Free energy of the spin-½ Heisenberg antiferromagnet in a field on the fluorite net with two types of bond at T = 4

The infinite fluorite net has sites A, B and C in each cell (x,y,z). With a bare letter meaning cell 0, the bonds of type 1 are the translates of A–B, A–B(−1,0,0), B–C and B–C(−1,0,0); those of type 2 are the translates of A–B(0,−1,0), A–B(0,0,−1), B–C(0,−1,0) and B–C(0,0,−1). Each site has Pauli matrices σ = (X, Y, Z), and H is the sum of σᵢ·σⱼ over bonds of type 1, (1/4) σᵢ·σⱼ over bonds of type 2 and −Zᵢ over sites. Bound f = −T ln tr e^(−H/T) per site.

Bounds are rounded outwards (lower ones down, upper ones up). Gaps and their scale Δ come from the printed numbers, and Δ is rounded up.

Cover the lattice with copies of a tile of N sites. The product of their Gibbs states gives Nf ≤ −T ln tr e^(−H_tile/T) + ⟨cut bonds⟩ (Gibbs–Bogoliubov).

The tile 1 = A, 2 = B, 3 = C has these levels, with Sᶻ = ΣZᵢ/2.
total spin 1/2: −4, 0
total spin 3/2: 2
These are without the field, which adds −2 Sᶻ.
The trace is e^(5/4) + e^(3/4) + 2e^(1/4) + 2e^(−1/4) + e^(−3/4) + e^(−5/4) ≈ 10.492, and the cut bonds add 0.0630, so f ≤ −3.1131.

The tile 1 = C(−1,0,0), 2 = A, 3 = B, 4 = C, 5 = A(1,0,0), 6 = B(1,0,0), repeated by (2,0,0), (0,1,0) and (0,0,1), has these levels.
total spin 0: −8, −3 − √17, −4, 0, −3 + √17
total spin 1: the characteristic polynomial has the factor E³ + 8E² − 20E − 32, and the levels are −9.719, −4 (×3), −1.148, 0 (×2), 2, 2.867
total spin 2: −2√5, 0, 2, 4, 2√5
total spin 3: 6
These are without the field, which adds −2 Sᶻ.
With them unrounded, the trace is e^(2.93) + e^(2.43) + e^(2.12) + e^(2) + e^(1.93) + … ≈ 132.2, and the cut bonds add 0.079, so f ≤ −3.2430.

These are the bounds from the tiles found to keep the most squared coupling, with times that leave out that search.
N | bonds kept | f ≤ | time
3 | 2 of 8 | −3.1131 | 0.02 s
6 | 6 of 16 | −3.2430 | 0.03 s
9 | 10 of 24 | −3.2902 | 0.08 s
12 | 14 of 32 | −3.3114 | 3 s

Now order the sites by z, then y, then x, then letter. Give each a shield, a few earlier sites, and let h be its bonds to earlier sites plus its field. By strong subadditivity, f is at least the mean over sites of ⟨h⟩ − T[S(site and shield) − S(shield)]. Each term alone is at least −T ln λmax(R), where R is e^(−h/T) traced over the site.
A has the earlier neighbours B(−1,0,0), B(0,−1,0), B(0,0,−1), and R has eigenvalues 2.133, 2.148, 2.152, 2.191, 2.382, 2.434, 2.503, 2.613. Its shield then grows by C(−1,0,0), C(0,−1,0).
B has the earlier neighbours A, C(−1,0,0), C(0,−1,0), C(0,0,−1), and R spans 2.031 to 3.269. Its shield then grows by B(1,−1,0).
C has the earlier neighbour B, and R has eigenvalues 2.152, 2.434. Its shield then grows by C(1,−1,0), C(1,0,−1), C(0,1,−1), B(2,−1,0).
So −(4/3) ln(2.613 × 3.269 × 2.434) gives f ≥ −4.05. The Markov entropy decomposition instead minimizes that mean over density matrices that agree wherever their images under H's symmetries overlap, with shields grown to k sites. Its gap to the best tiling's f ≤ −3.3114 is given relative to Δ = 0.689, the most that the best lower bound lets f lie below −T ln 2.
k | unknown averages | f ≥ | gap/Δ | time
1 | 116 | −3.5842 | 40% | 0.4 s
2 | 122 | −3.5517 | 35% | 0.3 s
3 | 133 | −3.5487 | 34% | 0.4 s
4 | 296 | −3.4974 | 27% | 0.9 s
5 | 1431 | −3.4609 | 22% | 9 s

These are some uncertified averages in the density matrices that attain those bounds.
average | k = 1 | k = 2 | k = 5
⟨XX⟩ on A, B | −0.325 | −0.324 | −0.298
⟨ZZ⟩ on A, B | −0.319 | −0.320 | −0.296
⟨XX⟩ on A, B(0,−1,0) | −0.194 | −0.146 | −0.098
⟨ZZ⟩ on A, B(0,−1,0) | −0.188 | −0.144 | −0.100
⟨Z⟩ on A | 0.193 | 0.199 | 0.214
⟨Z⟩ on B | −0.023 | −0.028 | −0.039
⟨ZZ⟩ on B(−1,0,0), B(0,−1,0) | 0.278 | 0.236 | 0.076
⟨ZZ⟩ on B(0,−1,0), B(0,0,−1) | 0.315 | 0.317 | 0.304
⟨ZZ⟩ on A, C(−1,0,0) | 0.348 | 0.334 | 0.164

With translations as the only lattice symmetry, k = 3 gives −3.5558. For comparison, the high-temperature series −T ln 2 − (21/8)T⁻¹ + (5/16)T⁻² − (413/384)T⁻³ is no bound. It is set beside the bounds on f here.
T | k = 3 ≥ | tiles ≤ | series
16 | −11.283 | −11.229 | −11.253
8 | −5.932 | −5.820 | −5.871
4 | −3.549 | −3.311 | −3.426
2 | −2.865 | −2.390 | −2.755
1 | −2.907 | −2.287 | −4.081